Weighted Anderson clusters for the spin-(1, 3/2) Heisenberg comb

Each cell n ∈ ℤ has spins aₙ and bₙ of lengths 1 and 3/2 (ħ = 1), and

H = Σₙ [aₙ·aₙ₊₁ + 0.5 aₙ·bₙ].

Bound the ground-state energy per cell, e, by sharing each coupling among its copies in a finite cluster, equally and then optimally.

Gaps and percentage ranges come from the printed, rounded bounds, and the ranges are rounded outwards (lower ends down, upper ends up). A tiny safety margin can put a bound just below a level that is a round number.

If the translates of K add up to H, then e is at least K's lowest level. All bounds are verified and rounded outwards. On the consecutive sites a₁, b₁, a₂, equal shares give

K = a₁·a₂ + (1/2) a₁·b₁.

For total spin 3/2, with a₁ + b₁ of length ½, 3/2 or 5/2, the matrix is [[−19/12, −5√2/6, 0], [−5√2/6, −23/30, −3√6/10], [0, −3√6/10, −13/20]]. The sectors of K begin at −(7 + √41)/8 ≈ −1.675 for total spin ½ (2 multiplets), −2.527 for 3/2 (3), (1 − √57)/8 ≈ −0.819 for 5/2 (2) and 1.75 for 7/2 (1). The lowest is a root of 32λ³ + 96λ² + 26λ − 31. So e ≥ −2.527.

On the consecutive sites a₁, b₁, a₂, b₂, a₃ (written a₁…a₃), equal shares give

K = (1/2) (a₁·a₂ + a₂·a₃) + (1/4) (a₁·b₁ + a₂·b₂).

The lowest sectors of K begin at −1.949 for total spin 0 (7 multiplets), −2.320 for 1 (18), −2.216 for 2 (21) and −1.992 for 3 (17). So e ≥ −2.320.

The lowest multiplet has ⟨a₁·a₂⟩ = −1.23 and ⟨a₂·a₃⟩ = −1.48; ⟨a₁·b₁⟩ = −2.20 and ⟨a₂·b₂⟩ = −1.66. To first order, moving part of a positive coupling to a copy with a higher mean raises the level. Optimizing and rounding gives

K = 0.5 a₁·a₂ + 0.5 a₂·a₃ + 0.5 a₂·b₂.

The lowest sectors of K begin at −2.25000 for total spin 1, −2.25 for 2, −2.25 for 3 and −2.25 for 4. So e ≥ −2.25001. These shares leave b₁ out altogether. This cluster's −2.25 in the table below was confirmed in exact arithmetic.

Matrix-product states of bond dimension χ give e ≤ −2.093 (χ = 2), −2.129 (χ = 4), −2.142 (χ = 8), −2.146 (χ = 16) and −2.147 (χ = 32 to 48). For 7 of the 11 clusters tried, picked by their results, the table has the lower bound with equal shares, that level's total spin, and the bound with optimized shares. A gap is the distance to −2.147 as a fraction of |e| ≈ 2.147.

cluster | spins | states | equal shares | total spin | gap | optimized | gap | time
a₁b₁a₂ | 3 | 36 | −2.527 | 3/2 | 18% | −2.527 | 18% | 0.01 s
a₁…b₂ | 4 | 144 | −2.527 | 0 | 18% | −2.527 | 18% | 0.01 s
a₁…a₃ | 5 | 432 | −2.320 | 1 | 8.1% | −2.25 | 4.8% | 0.06 s
a₁…b₃ | 6 | 1728 | −2.307 | ½ | 7.5% | −2.249 | 4.8% | 0.09 s
a₁…a₄ | 7 | 5184 | −2.262 | 3/2 | 5.4% | −2.222 | 3.5% | 0.3 s
b₁…b₄ | 7 | 6912 | −2.307 | degenerate | 7.5% | −2.249 | 4.8% | 0.2 s
a₁…b₄ | 8 | 20736 | −2.261 | 0 | 5.3% | −2.219 | 3.4% | 1 s

So −2.219 ≤ e ≤ −2.147. The lower bound comes from the row a₁…b₄, whose shares are listed below. Optimized, a₁…a₃ already beats the −2.261 of eight spins with equal shares. The cluster b₁…b₄, which cuts a₁·a₂, a₁·b₁ on the left and a₄·a₅ on the right, leaves an optimized gap of 0.102, which is 1.4 times the 0.075 of a₁…a₄, which cuts a₀·a₁ on the left and a₄·a₅, a₄·b₄ on the right. On a₁…b₃ optimizing gains 0.058. With the rest kept equal, reweighting aₙ·aₙ₊₁ alone recovers under 0.1% of the unrounded gain; aₙ·bₙ alone, over 99.9%.

On a₁…b₄, the rounded shares below, listed from left to right, prove e ≥ −2.219. At the optimum, some state of the lowest level gives all copies of a term one mean. The means are uncertified.

term | copies' means at equal shares | new shares | common mean at the optimum | trial state
aₙ·aₙ₊₁ | −1.38, −1.20, −1.38 | 0.27, 0.46, 0.27 | −1.281 | −1.204
aₙ·bₙ | −2.03, −1.75, −1.75, −2.03 | 0.04, 0.21, 0.21, 0.04 | −1.876 | −1.888

The classical energy is −1.75, so fluctuations deepen it by 22.6 to 26.8%. Linear spin-wave theory gives −2.1337, above [−2.219, −2.147].

With coupling J on aₙ·bₙ, the cluster a₁…a₃ has these rounded best shares. The upper bounds use χ ≤ 16.

J | equal-share bound | shares of aₙ·aₙ₊₁ | aₙ·bₙ | e ≥ | e ≤
0.25 | −1.868 | 0.5, 0.5 | 0, 0.25 | −1.806 | −1.707
0.75 | −2.823 | 0.5, 0.5 | 0, 0.75 | −2.757 | −2.641
1 | −3.356 | 0.5, 0.5 | 0.1, 0.9 | −3.287 | −3.170
1.5 | −4.477 | 0.5, 0.5 | 0.25, 1.25 | −4.412 | −4.293